Frustrating spins 1/2 on an octagonal bipyramid

All 10 sites have spin s = 1/2. H = Σ J Sᵢ·Sⱼ over 24 bonds:
J = 4 on 1–9, 2–9, 3–9, 4–9, 5–10, 6–10, 7–10, 8–10
J = 1 on 1–8, 4–5
J = x on 1–2, 1–10, 2–3, 2–10, 3–4, 3–10, 4–10, 5–6, 5–9, 6–7, 6–9, 7–8, 7–9, 8–9
As x rises from 0, bound the first point x* at which the ground state's total spin changes.

Bounds are rounded outwards (lower ones down, upper ones up), and the intercepts and slopes of the states' lines are rounded up. Percentages come from the printed bounds.

Write H = A + xB. For x ≤ 0, Lieb–Mattis applies to the sublattices {1,2,3,4,10} and {5…9}, of spins 5×1/2 = 5/2 and 5×1/2 = 5/2, so S = 0. Let E be the lowest energy with S = 0, and F that of the other 5 sectors. Certified diagonalization (<0.1 s) gives, at x = 0:
S | multiplets | energy ≥ | slope ⟨B⟩ ≤
0 | 42 | −12.783 | 3.251
1 | 90 | −12.627 | 2.764
2 | 75 | −12.252 | 1.846
3 | 35 | −11.605 | 0.512
The 2 sectors left out have energy ≥ −1.612.

Split B into solvable pieces, with S(…) summing spins:
  0.5 S(1,2,10)² ≥ 0.5×(1/2)×(3/2) = 0.375; likewise S(3,4,10)², S(5,6,9)² and S(7,8,9)²
  S₂·S₃ ≥ −(1/2)×(1/2 + 1) = −0.75; likewise S₆·S₇
Subtract the squares' s(s+1) terms, 6×0.75 = 4.5. So B ≥ 4×0.375 − 2×0.75 − 4.5 = −4.5. By Weyl, F ≥ −12.627 − 4.5x while E's state at x = 0 gives E ≤ −12.782 + 3.251x, so x* ≥ 0.155/7.751 ≥ 0.0199.

E and F are concave, so they lie above their chords and below their states' lines ⟨A⟩ + x⟨B⟩. The spin holds while one of E's lines is under F's chords, and has changed once one of F's lines is under E's chords. A coarse scan first finds the spin changed at x = 0.5, so start there.
x = 0.5: E ≥ −11.183 with line −12.75 + 3.135x, and F ≥ −11.452 (S = 2) with line −12.111 + 1.32x.
  −12.782 + 3.251x minus F's chord is −0.155 at 0 and 0.2955 at 0.5, so x* ≥ 0.5×0.155/0.4505 ≥ 0.17.
  −12.111 + 1.32x minus E's chord is 0.672 at 0 and −0.268 at 0.5, so x* ≤ 0.5×0.672/0.94 ≤ 0.36.
x = 0.3: E ≥ −11.816 with line −12.773 + 3.192x, and F ≥ −11.823 (S = 1) with line −12.598 + 2.587x.
  −12.773 + 3.192x minus F's chord is −0.146 at 0 and 0.0076 at 0.3, so x* ≥ 0.3×0.146/0.1536 ≥ 0.2851.
  −12.598 + 2.587x minus E's chord is 0.185 at 0 and −0.0059 at 0.3, so x* ≤ 0.3×0.185/0.1909 ≤ 0.2908.
x = 0.288: E ≥ −11.8542 with line −12.7742 + 3.1949x, and F ≥ −11.8532 (S = 1) with line −12.6005 + 2.5953x.
  [0, 0.288] is safe: at worst, at 0.288, −11.8540 < −11.8532.
  −12.7742 + 3.1949x minus F's chord is −0.0008688 at 0.288 and 0.00727 at 0.3, so x* ≥ 0.288 + 0.012×0.0008688/0.0081388 ≥ 0.2892.
  −12.6005 + 2.5953x minus E's chord is 0.0011464 at 0.288 and −0.00591 at 0.3, so x* ≤ 0.288 + 0.012×0.0011464/0.0070564 ≤ 0.2900.

So 0.2892 ≤ x* ≤ 0.2900. The width is 0.28% of the lower end, and Weyl's bound reached 6.9% of that end. To first order in x, S = 1 would cross at (−12.627 + 12.783)/(3.251 − 2.764) ≈ 0.320. Classical spins start to cant near 0.185. Further diagonalization finds a ground state with S = 1 at x = 0.291; S = 2 at x = 0.5; S = 3 at x = 1; S = 2 at x = 1.5; S = 1 at x = 2, 3, 5 and 10.